A one-dimensional cluster A₃B₂ with contact forces

The real line holds three bosons A of mass 5 and two bosons B of mass 3. H = Σpᵢ²/2mᵢ + Σgᵢⱼδ(xᵢ − xⱼ) over ten pairs (ħ = 1), where g(AA) = −1, g(AB) = −1 and g(BB) = 0. Is A₃B₂ stable, and where is the bottom E of its spectrum?

Decimal bounds, including those on the margin of stability, are rounded outwards (lower ones down, upper ones up). Percentages come from the printed bounds.

A pair of reduced mass μ has the cusp exp(−κ|x|), with κ = −μg: κ(AA) = 1 × 5/2 = 5/2, κ(AB) = 1 × 15/8 = 15/8 and κ(BB) = 0 × 3/2 = 0. So A₂ is bound at −½ × 5/2 × 1 = −5/4 and AB is bound at −½ × 15/8 × 1 = −15/16.

Hall–Post: the internal kinetic energy is the sum of the pairs' relative ones with weights (mᵢ + mⱼ)/21, and each weight divides that pair's energy. That gives E ≥ −3 × (5/4)/(10/21) − 6 × (15/16)/(8/21) = −1449/64 ≥ −22.6407.

Barta: E is at least the least Hψ/ψ of any positive ψ. The product ψ of the ten cusps cancels every δ, and decays in each gap at the rate a = Σκ of the pairs spanning it. With vᵢ = −∂ᵢ ln ψ/mᵢ, the six orderings up to reflection have
ordering | a | v | Hψ/ψ = −Σ½mv² | probability, rounded to sum to 1
AAABB | 35/4, 25/2, 45/4, 45/8 | −7/4, −3/4, 1/4, 15/8, 15/8 | −245/32 − 45/32 − 5/32 − 675/128 − 675/128 = −1265/64 | 0.1868
AABAB | 35/4, 25/2, 85/8, 45/8 | −7/4, −3/4, 5/8, 1, 15/8 | −245/32 − 45/32 − 75/128 − 5/2 − 675/128 = −1115/64 | 0.1978
AABBA | 35/4, 25/2, 85/8, 35/4 | −7/4, −3/4, 5/8, 5/8, 7/4 | −245/32 − 45/32 − 75/128 − 75/128 − 245/32 = −1145/64 | 0.1271
ABAAB | 35/4, 85/8, 85/8, 45/8 | −7/4, −5/8, 0, 1, 15/8 | −245/32 − 75/128 − 5/2 − 675/128 = −1025/64 | 0.2326
ABABA | 35/4, 85/8, 85/8, 35/4 | −7/4, −5/8, 0, 5/8, 7/4 | −245/32 − 75/128 − 75/128 − 245/32 = −1055/64 | 0.0748
BAAAB | 45/8, 85/8, 85/8, 45/8 | −15/8, −1, 0, 1, 15/8 | −675/128 − 5/2 − 5/2 − 675/128 = −995/64 | 0.1809
The least value, in AAABB, proves E ≥ −1265/64 ≥ −19.7657. The probabilities go as 1/Πa, halved for ABABA and BAAAB with no separate mirror image, and averaging with their unrounded values gives E ≤ −17.1826.

The v need not be a gradient. Squaring ∂ᵢ + mᵢvᵢ proves E ≥ −max Σ½mv² whenever the separation speeds of two neighbours, before and after their exchange, add up to at least −2g: 2 for AA, 2 for AB and 0 for BB. The optimum rounds to this, with v reversed and negated in mirror images.
ordering | v | Σ½mv²
AAABB | −1.68, −0.68, 0.32, 1.71, 1.71 | 17.2403
AABAB | −1.73, −0.73, 0.44, 1.05, 1.89 | 17.2193
AABBA | −1.72, −0.72, 0.58, 0.58, 1.74 | 17.2702
ABAAB | −1.77, −0.79, 0.04, 1.04, 1.97 | 17.29775
ABABA | −1.77, −0.7, 0, 0.7, 1.77 | 17.1345
BAAAB | −2.02, −1, 0, 1, 2.02 | 17.2412
In ABAAB, for instance, AB has 0.98 + 1.02 = 2 with BAAAB, BA has 0.83 + 1.17 = 2 with AABAB, AA has 2 × 1 = 2 and AB has 0.93 + 1.07 = 2 with ABABA. Hence E ≥ −17.29775.

For an upper bound, let the rate in a gap depend freely on the two groups that it separates: a = 8.7 for A–A₂B₂, 5.7 for B–A₃B, 12.3 for A₂–AB₂, 10.8 for AB–A₂B and 10.8 for B₂–A₃.
ordering | probability, rounded to sum to 1 | v | Σ½mv² | contacts Σga
AAABB | 0.1986 | −1.74, −0.72, 0.3, 1.7, 1.9 | 18.84 | −8.7 − 12.3 − 10.8 = −31.8
AABAB | 0.1986 | −1.74, −0.72, 0.5, 1.02, 1.9 | 17.26 | −8.7 − 12.3 − 10.8 − 5.7 = −37.5
AABBA | 0.1301 | −1.74, −0.72, 0.5, 0.7, 1.74 | 17.54 | −8.7 − 12.3 − 8.7 = −29.7
ABAAB | 0.2261 | −1.74, −0.7, 0, 1.02, 1.9 | 16.32 | −8.7 − 10.8 − 10.8 − 5.7 = −36
ABABA | 0.0741 | −1.74, −0.7, 0, 0.7, 1.74 | 16.61 | −8.7 − 10.8 − 10.8 − 8.7 = −39
BAAAB | 0.1725 | −1.9, −1.02, 0, 1.02, 1.9 | 16.03 | −5.7 − 10.8 − 10.8 − 5.7 = −33
The unrounded entries give E ≤ −17.2117, and sums of 3, 8 and 24 such functions, with identical particles told apart and then symmetrized, give −17.2165, −17.2259 and −17.2268 (3.5 s).

Against E ≤ −17.2268, relative gaps are 31% for Hall–Post, 15% for Barta and 0.11% for the unrounded v, whose bound is −17.2450 (20 ms). Uncertified, the optimum's multipliers (and the trial state) give probability 0.220 (0.224) to ABAAB, 0.215 (0.206) to AAABB and 0.201 (0.202) to AABAB, the trial state's three likeliest orderings, while ⟨δ⟩ is 4.40 (4.40) for AA, 3.55 (3.54) for AB and 2.47 (2.52) for BB.

The same bound on the fragments gives thresholds of at least −10.9147 for B + A₃B, at least −7.2987 for A + A₂B₂, at least −5.0970 for AB + A₂B, −5 for B₂ + A₃ and at least −3.1961 for A₂ + AB₂. So A₃B₂ is stable, by at least 6.3121, or about 37% of |E|.